Symmetry sectors of hard-core bosons on a graph of six sites and ten bonds

The bonds ⟨ij⟩ are 1–2, 1–3, 1–4, 2–3, 2–4, 3–5, 3–6, 4–5, 4–6, 5–6. N bosons, at most one to a site, have H = Σ [V nᵢnⱼ + t(bᵢ†bⱼ + bⱼ†bᵢ)]. Enclose the lowest eigenvalue E₀, and find its symmetry, for
  (a) N = 4; t = 1 on 1–2, 5–6 and 2 elsewhere; V = 4 on 1–2, 5–6 and 2 elsewhere
  (b) N = 4; t = 3; V = −2
  (c) N = 4; t = 1; V = 6

Bounds are rounded outwards (lower ones down, upper ones up), and the distance from E₀ to the levels of any other sector is rounded down.

(a) Split the 15 states by their signs under the site swap (1 2)(3 4)(5 6), the site swap (1 5)(2 6)(3 4) and the site swap (1 6)(2 5)(3 4). In a sector, the amplitudes of a few configurations fix the rest, and each row below gives Hψ at one of them.

Sector (+ + +), on 111100, 111010, 110011, 101110, 101101: [[12, 8, 0, 0, 0], [2, 11, 2, 2, 2], [0, 16, 8, 0, 0], [0, 8, 0, 8, 2], [0, 8, 0, 2, 8]]. Its characteristic polynomial is x⁵ − 47x⁴ + 792x³ − 5860x² + 17872x − 14208 = (x − 6)(x⁴ − 41x³ + 546x² − 2584x + 2368). At x = 1.18 − u, x⁴ − 41x³ + 546x² − 2584x + 2368 is u⁴ + 36.28u³ + 409.2144u² + 1460.13…u + 13.70…, which has no zero for u ≥ 0, and at x = 1.19 it has the other sign, about −0.86. The factor x − 6 vanishes at 6. So the lowest root lies between 1.18 and 1.19.

Sector (+ + −), on 111010: one level, 9.

Sector (+ − +), on 111010: one level, 9.

Sector (+ − −), on 111100, 111010: [[12, 8], [2, 11]]. Each diagonal entry, less the sizes of the rest of its row, gives the start of a Gershgorin disc: 4, 9. So no level is below 4.

Sector (− + +), on 111010: one level, 11.

Sector (− + −), on 111010, 101110: [[9, 2], [8, 8]]. Its polynomial is x² − 17x + 56. The lowest root is 17/2 − √65/2 ≈ 4.4689.

Sector (− − +), on 111010, 101101: [[9, −2], [−8, 8]]. Its polynomial is that of (− + −).

Sector (− − −), on 111010: one level, 11.

So 1.18 ≤ E₀ ≤ 1.19, in sector (+ + +). Every level of the other sectors is at least 2.81 higher.

(b) Split the 15 states by their signs under the site swap (1 2)(3 4)(5 6), the site swap (1 5)(2 6)(3 4) and the site swap (1 6)(2 5)(3 4).

Sector (+ + +), on 111100, 111010, 110011, 101110, 101101: [[−10, 12, 0, 0, 0], [3, −5, 3, 3, 3], [0, 24, −4, 0, 0], [0, 12, 0, −8, 6], [0, 12, 0, 6, −8]]. Its polynomial is x⁵ + 35x⁴ + 262x³ − 2116x² − 27560x − 58912 = (x + 14)(x⁴ + 21x³ − 32x² − 1668x − 4208). At x = −18.54 − u, x⁴ + 21x³ − 32x² − 1668x − 4208 is u⁴ + 53.16u³ + 862.3696u² + 4317.48…u + 40.26…, and at x = −18.53 it is about −2.83. The factor x + 14 vanishes at −14. So the lowest root lies between −18.54 and −18.53.

Sector (+ + −), on 111010: one level, −11.

Sector (+ − +), on 111010: one level, −11.

Sector (+ − −), on 111100, 111010: [[−10, 12], [3, −5]]. Its polynomial is x² + 15x + 14 = (x + 1)(x + 14). The lowest root is −14.

Sector (− + +), on 111010: one level, −5.

Sector (− + −), on 111010, 101110: [[−11, 3], [12, −8]]. Its polynomial is x² + 19x + 52. The lowest root is −19/2 − 3√17/2 ≈ −15.6847.

Sector (− − +), on 111010, 101101: [[−11, −3], [−12, −8]]. Its polynomial is that of (− + −).

Sector (− − −), on 111010: one level, −5.

So −18.54 ≤ E₀ ≤ −18.53, in sector (+ + +). Every level of the other sectors is at least 2.84 higher.

(c) Split the 15 states by their signs under the site swap (1 2)(3 4)(5 6), the site swap (1 5)(2 6)(3 4) and the site swap (1 6)(2 5)(3 4).

Sector (+ + +), on 111100, 111010, 110011, 101110, 101101: [[30, 4, 0, 0, 0], [1, 25, 1, 1, 1], [0, 8, 12, 0, 0], [0, 4, 0, 24, 2], [0, 4, 0, 2, 24]]. Its polynomial is x⁵ − 115x⁴ + 5178x³ − 113628x² + 1207560x − 4919904 = (x − 22)(x⁴ − 93x³ + 3132x² − 44724x + 223632). At x = 11.37 − u, x⁴ − 93x³ + 3132x² − 44724x + 223632 is u⁴ + 47.52u³ + 735.4314u² + 3691.06…u + 29.20…, and at x = 11.38 it is about −7.64. The factor x − 22 vanishes at 22. So the lowest root lies between 11.37 and 11.38.

Sector (+ + −), on 111010: one level, 23.

Sector (+ − +), on 111010: one level, 23.

Sector (+ − −), on 111100, 111010: [[30, 4], [1, 25]]. Gershgorin's discs start at 26, 24. So no level is below 24.

Sector (− + +), on 111010: one level, 25.

Sector (− + −), on 111010, 101110: [[23, 1], [4, 24]]. Gershgorin's discs start at 22, 20. So no level is below 20.

Sector (− − +), on 111010, 101101: [[23, −1], [−4, 24]]. Gershgorin's discs start at 22, 20. So no level is below 20.

Sector (− − −), on 111010: one level, 25.

So 11.37 ≤ E₀ ≤ 11.38, in sector (+ + +). Every level of the other sectors is at least 8.62 higher.